Is there a gap in a chain of 3 species with biased exchange?

Each site of an infinite chain has the states |0⟩, |1⟩, |2⟩, and H = Σhᵢ, where hᵢ acts on 2 consecutive sites as P₁ + P₂ + (1/4)P₃, with orthogonal projectors on
P₁: |01⟩ − 3|10⟩
P₂: |02⟩ − 3|20⟩
P₃: the span of |11⟩, |22⟩
Bound Δ, the infimum of the positive spectrum over all finite defects and domain walls between zero-energy states.

All bounds are rounded outwards (lower ones down, upper ones up). The percentage width comes from the printed bounds.

The moves conserve the counts N(1) and N(2). Up to period 3, the repeating patterns on which no term acts are 0 and 12.

Upper bounds. H maps a finite defect in such patterns only to other shapes and positions of it, and any positive level among these is at least Δ (z is the Bloch phase per step, tried at ±1). A search of hundreds of defects for low levels gave these examples:
- …000 1 000… only hops, in steps of 1. On it 10H = 10 − 3z − 3z⁻¹. At z = 1 this is 2/5.
- …1212 2121… cannot move. On it H = 1/4.
- …000 1 1212… reaches more than 1000 shapes. Keeping 3, 10, 40, 200, 1000 of them, always adding the narrowest neighbour (widths up to 3, 5, 7, 9, 11), and minimizing ⟨H²⟩/⟨H⟩, which ignores zero modes, gives Δ ≤ 0.287, 0.2174, 0.21170, 0.211545, 0.211539.

On 3 sites, h₁+h₂ splits the strings on which it acts into connected classes:
001 010 100 (and 3 more with this spectrum): [[1,−3,0], [−3,10,−3], [0,−3,9]]/10, eigenvalues 0, 7/10, 13/10
011 101 110 (and 1 more with this spectrum): [[7,−6,0], [−6,20,−6], [0,−6,23]]/20, characteristic polynomial 400x³ − 1000x² + 689x − 107, eigenvalues 0.219, 0.863, 1.42
111 (and 1 more with this spectrum): 1/2
112 (and 3 more with this spectrum): 1/4

A short certificate, checked exactly, is M = {h₁,h₂} + ΣᵢΣ_P aᵢ(P) g(P) Pᵢ ≥ 0, where h = Σg(P) P:
projector | g | a₁, a₂ | g − Σa
P₁, P₂ | 1 | 13/20, 9/65 | 11/52
P₃ | 1/4 | 0, 1/26 | 11/52
The anticommutators have total weight 1 at distance 1, as in H², and farther terms commute and have products ≥ 0. So the translates of M add up to at most H² − (11/52)H, and Δ ≥ 11/52. On each class of connected states on which a term acts, M is
001 010 100 (and 3 more with this spectrum): [[36,−186,234], [−186,961,−1209], [234,−1209,1521]]/2600, eigenvalues 0 (×2), 0.968
011 101 110 (and 1 more with this spectrum): [[324,−780,234], [−780,2025,−1005], [234,−1005,1494]]/2600, eigenvalues 0, 0.318, 1.16
111 (and 1 more with this spectrum): 7/52
112 (and 1 more with this spectrum): 0
122 (and 1 more with this spectrum): 1/104

Lower bounds. Let εₘ be the least nonzero level of m consecutive terms with open ends. Terms more than 1 apart commute, so their products are ≥ 0, and ‖h‖ ≤ 1. Squaring the block and adding its translates, as Knabe did, then gives Δ ≥ (mεₘ − 1)/(m − 1). Gosset and Mozgunov's weights j(m + 1 − j) on the terms give (ε₇ − 1/12) at m = 7. More flexibly, a semidefinite program makes Σᵢⱼhᵢhⱼ/(m − |i − j|) − γΣhᵢ/m + Y⊗1 − 1⊗Y ≥ 0 on the block, where Y acts on the excited states of m − 1 terms, within each class of strings that they connect. Over all translates Y cancels and only distant products are missing, so H² ≥ γH and Δ ≥ γ.
m | largest matrix | εₘ ≥ | in the class of | Knabe | Gosset–Mozgunov | unknowns in Y | γ | seconds
2 | 3 | 0.2185 | 011 | none | none | 4 | 0.211538 | 0.04
3 | 6 | 0.2129 | 0011 | none | none | – | not run | 0.01
4 | 10 | 0.2118 | 00011 | none | 0.0140 | – | not run | 0.03
5 | 20 | 0.2116 | 000011 | 0.0145 | 0.0751 | – | not run | 0.07
6 | 35 | 0.2115 | 0000011 | 0.0538 | 0.108 | – | not run | 0.2
7 | 70 | 0.2115 | 00000011 | 0.0800 | 0.128 | – | not run | 0.4

What mattered at m = 2. Each version of that inequality is limited by a worst block state (uncertified), whose products at distance 0, 1, … add up to about the best γ, in units of its energy. With Y = 0 it has 15, 85% of its energy on successive terms (averaged over degenerate states), whereas Y forces equal shares.
version | % of its energy in the leading parts of h | products by distance | γ
Y = 0 | P₃: 88, P₁: 6, P₂: 6 | 0.340, −0.203 | 0.136
full | P₃: 93.0, P₁: 3.5, P₂: 3.5 | 0.303, −0.091 | 0.211538

So 11/52 ≤ Δ ≤ 0.211539, a width of under 0.001% of the upper bound.